Five s and d bosons between the U(5) and SU(3) limits: the lowest L = 2 level

In the interacting boson model of a nucleus, five bosons occupy one s and five d states. With n_d the number of d bosons, d̃_m = (−1)^m d_(−m) and T_k = [d† × d̃] coupled to rank k,
H = 40 n_d − Q·Q + 5 T₃·T₃, Q = d†s + s†d̃ − (√7/2) T₂,
in units of the quadrupole strength. Bound E, the lowest energy with angular momentum L = 2.

After allowing for any numerical error, bounds are rounded outwards (lower ones down, upper ones up), and gaps come from the printed numbers. In the pair matrices, diagonal elements are rounded down, and the others away from zero.

Q is a generator of SU(3), and Q·Q = C/2 − 3L(L + 1)/8, with the Casimir C = λ² + μ² + λμ + 3λ + 3μ. Also T₃·T₃ = τ(τ + 3)/2 − L(L + 1)/10, with τ the d bosons' seniority. So at L = 2, H = f − 0.5 C, with f = 40 n_d + 2.5 τ(τ + 3) − 0.75, and E is at least the sum of the parts' minima. This L allows τ = 1, 2, 4, 5 with n_d = τ, τ + 2, …, and f is least at n_d = 1, τ = 1. With C ≤ 10·13 (at λ = 10, μ = 0), E ≥ 49.25 − 65 ≥ −15.75.

H is also a sum over 10 pairs, once one-body terms are shared among 4 partners. On the pair states (s², d²) of spin 0, (sd, d²) of spin 2 and d² of spin 4, the pair Hamiltonian, rounded so that its lowest eigenvalues can only fall, is [−2.5, −4.4722; −4.4722, 4.625], [7.8125, 3.7417; 3.7417, 30.875] and 22.125, with lowest eigenvalues ≥ −4.6552, 7.2206 and 22.125. So E ≥ 10·(−4.6552) ≥ −46.56. Fixing ⟨L·L⟩ = 6 gives −18.20.

Squares of one-body operators can't be negative, so they can be subtracted from H first, as can any multiple of L·L − 6, which vanishes in this sector. The best choice, rounded, is O₁†·O₁ + 2.01 (L·L − 6), with O₁ = −0.3 d†s + 2.4 s†d̃. The pair matrices become [−1.519, −1.2522; −1.2522, 21.041], [−1.399, 3.7417; 3.7417, 35.231] and −1.659, with lowest eigenvalues ≥ −1.5883, −1.7774 and −1.659. So E ≥ 10·(−1.7774) ≥ −17.78. Unrounded, the bound is −15.90. Reoptimized, it falls to −18.20 without the squares of rank 2, while any other one kind can be left out to these digits.

The lowest L = 2 states of the three symmetry limits, and diagonalization (25 states), give upper bounds. The relaxations' moments are uncertified.
source | bound on E | ⟨n_d⟩ | ⟨n_d²⟩ | ⟨Q·Q⟩ | ⟨T₃·T₃⟩
U(5) vibrator | ≤ 16.26 | 1.00 | 1.00 | 30.75 | 1.40
O(6) γ-soft rotor | ≤ 39.66 | 2.00 | 5.20 | 47.35 | 1.40
SU(3) rotor | ≤ 76.74 | 3.07 | 10.69 | 62.75 | 3.30
diagonalization | ≤ 12.68 | 1.09 | 1.34 | 38.34 | 1.47
with squares (40 ms) | ≥ −15.90 | 0.31 | 1.55 | 30.59 | 0.44
pairs and L·L (20 ms) | ≥ −18.20 | 0.47 | 2.37 | 38.12 | 0.19
So −15.75 ≤ E ≤ 12.68, with the lower bound from the separate Casimirs. Relative to the quadrupole energy 38.34, the gaps are 74% for the separate Casimirs, 81% for pairs with ⟨L·L⟩ fixed and 75% with squares. Those last two fix only the mean of L·L, and mixing 3/55 of the true L = 10 level into the L = 0 one meets that at the energy (3/55)·221.25 + (52/55)·(−27.89) ≈ −14.30, which no positivity condition could exclude.

Two lower bounds and the upper bound, for even L up to 8:
L | Casimirs | with squares | E ≤
0 | −65.00 | −27.93 | −27.89
2 | −15.75 | −15.90 | 12.68
4 | 37.50 | 14.24 | 57.75
6 | 94.75 | 64.69 | 107.61
8 | 156.00 | 133.76 | 162.17
E(2) − E(0) lies between 12.14 and 40.61, and the ratio [E(4) − E(0)]/[E(2) − E(0)] between 1.61 and 7.06.